Two-sided bounds on the π ionization energies of 5,6-dihydroxyindole

5,6-Dihydroxyindole, C₈H₇NO₂, has the SMILES Oc1cc2cc[nH]c2cc1O, whose order numbers its heavy atoms. It is held planar, with these (y, z) in Å: O1 (1.23, −2.90), C2 (0.65, −1.64), C3 (1.36, −0.45), C4 (0.65, 0.76), C5 (1.02, 2.15), C6 (−0.14, 2.88), N7 (−1.22, 2.02), C8 (−0.77, 0.72), C9 (−1.49, −0.48), C10 (−0.77, −1.66), O11 (−1.42, −2.87), H on O1 (2.20, −2.81), H on O11 (−0.73, −3.56). The other hydrogens lie on the outer bisectors, with C–H = 1.09 Å and N–H = 1.01 Å. Ĥ is the Coulomb Hamiltonian of 8 of its 14 valence π electrons (70 electrons in all are frozen) in 8 orbitals: π₄² π₅² π₆² π₇² of Hartree–Fock (RHF) in 6-31G, and the 4 virtual π combinations closest to the STO-3G space. Its rounded integrals define a finite-basis problem, not the continuum one. Energies are in eV, with totals counted from E(RHF) = −510.976 Eh. The Fock levels are π₄ −11.99 (21% on C3), π₅ −10.42 (26% on C5), π₆ −8.07 (20% on C2), π₇ −7.47 (21% on C6), π₈ 5.45 (25% on C3), π₉ 6.77, π₁₀ 9.03 (33% on C5) and π₁₁ 12.70 (22% on C4). Percentages are uncertified weights of orbitals on atoms and, below, of vectors in excitations i → a of the RHF determinant (only the largest are listed).

ψ is the lowest of 1764 ¹A′ states (in Cs). Bound the vertical ionization energies I₁ ≤ I₂ ≤ …, counted within each symmetry, to ²A″ states of C₈H₇NO₂⁺ in the same orbitals, with trial spaces of up to n + 1 holes and n particles (1h, 2h1p, …) and sharp floors under higher levels. Bounds are rounded outwards. Widths are taken from the printed bounds; other table entries, intermediate steps and diagnostics use unrounded values.

As exceptions, the intervals for I + ε and comparisons between bounds come from the printed numbers. In the tables, the Ritz value θ₁ is an upper bound, and so is rounded up.

A converged Temple bound fixes ψ's energy at −1.9287. Counted from there, Ritz values θ_j are upper bounds on I_j. Let W be the Gram matrix of their residuals, with W₁₁ = σ₁². Let β_m be level m + 1, rounded down after an untimed diagonalization and proved by a Cholesky factorization, so that I_(m+1) ≥ β_m. If θ_m < β_m, the eigenvalues of the m×m matrix θ_j δ_jk − W_jk/√((β_m − θ_j)(β_m − θ_k)) are lower bounds on I₁ to I_m (Lehmann; Temple for m = 1).

²A″ has 2352 states, beginning with 90% π₇ hole, 89% π₆ hole, 83% π₅ hole and 73% π₄ hole, and β₁ = 7.99, β₂ = 10.03 and β₃ = 10.99. The bare π₇ hole has θ = 7.469 + 1.929, and 22% of its variance is from 2h1p terms; its largest part is 5.3% π₆² π₇ → π₉². At 3h2p, θ₁ = 7.650, θ₂ = 8.110, W₁₁ = 3.577, W₂₂ = 4.041 and |W₁₂| = 0.01731. Temple gives I₁ ≥ 7.650 − 3.577/(7.99 − 7.650) ≈ −2.9. For m = 2 the diagonal is 7.650 − 3.577/2.380 = 6.15 and 8.110 − 4.041/1.920 = 6.01, and the coupling 0.01731/√(2.380×1.920) = 0.00810, so I₁ ≥ 6.00 and I₂ ≥ 6.14.
space | size | ms | θ₁ | σ₁ | I₁ ≥ (m = 1) | I₁ ≥ (m = 2) | I₁ ≥ (m = 3) | I₂ without β₁ | I₃ without β₂
1h | 4 | 11 | 9.40 | 6.00 | – | −1086 | – | [−47.62, 10.00] | ≤ 12.36
2h1p | 68 | 11 | 8.80 | 5.22 | – | −28.94 | – | [−13.22, 9.29] | ≤ 11.42
3h2p | 412 | 19 | 7.65 | 1.89 | −2.87 | 6.00 | 4.32 | [6.58, 8.12] | [6.70, 10.19]
4h3p | 1176 | 160 | 7.59 | 1.24 | 3.76 | 6.94 | 7.13 | [7.46, 8.04] | [8.04, 10.09]
5h4p | 1940 | 660 | 7.553 | 0.253 | 7.405 | 7.526 | 7.533 | [7.972, 7.999] | [9.951, 10.037]
6h5p | 2284 | 1000 | 7.5517 | 0.120 | 7.5188 | 7.5458 | 7.5475 | [7.9922, 7.9977] | [10.014, 10.036]
At 4h3p, m = 3 is 8.3 times as tight as Temple.

The best bounds, including those from β, compare with Koopmans' theorem (ε is the Fock level, as rounded) as follows, for the distinct tabulated levels enclosed to within 2 eV:
state | largest part | I | width/I | Koopmans' −ε | I + ε
1 ²A″ | 90% π₇ hole | [7.5475, 7.5517] | 0.056% | 7.47 | [0.0775, 0.0817]
2 ²A″ | 89% π₆ hole | [7.9922, 7.9977] | 0.069% | 8.07 | [−0.0778, −0.0723]
3 ²A″ | 83% π₅ hole | [10.03, 10.036] | 0.060% | 10.42 | [−0.390, −0.384]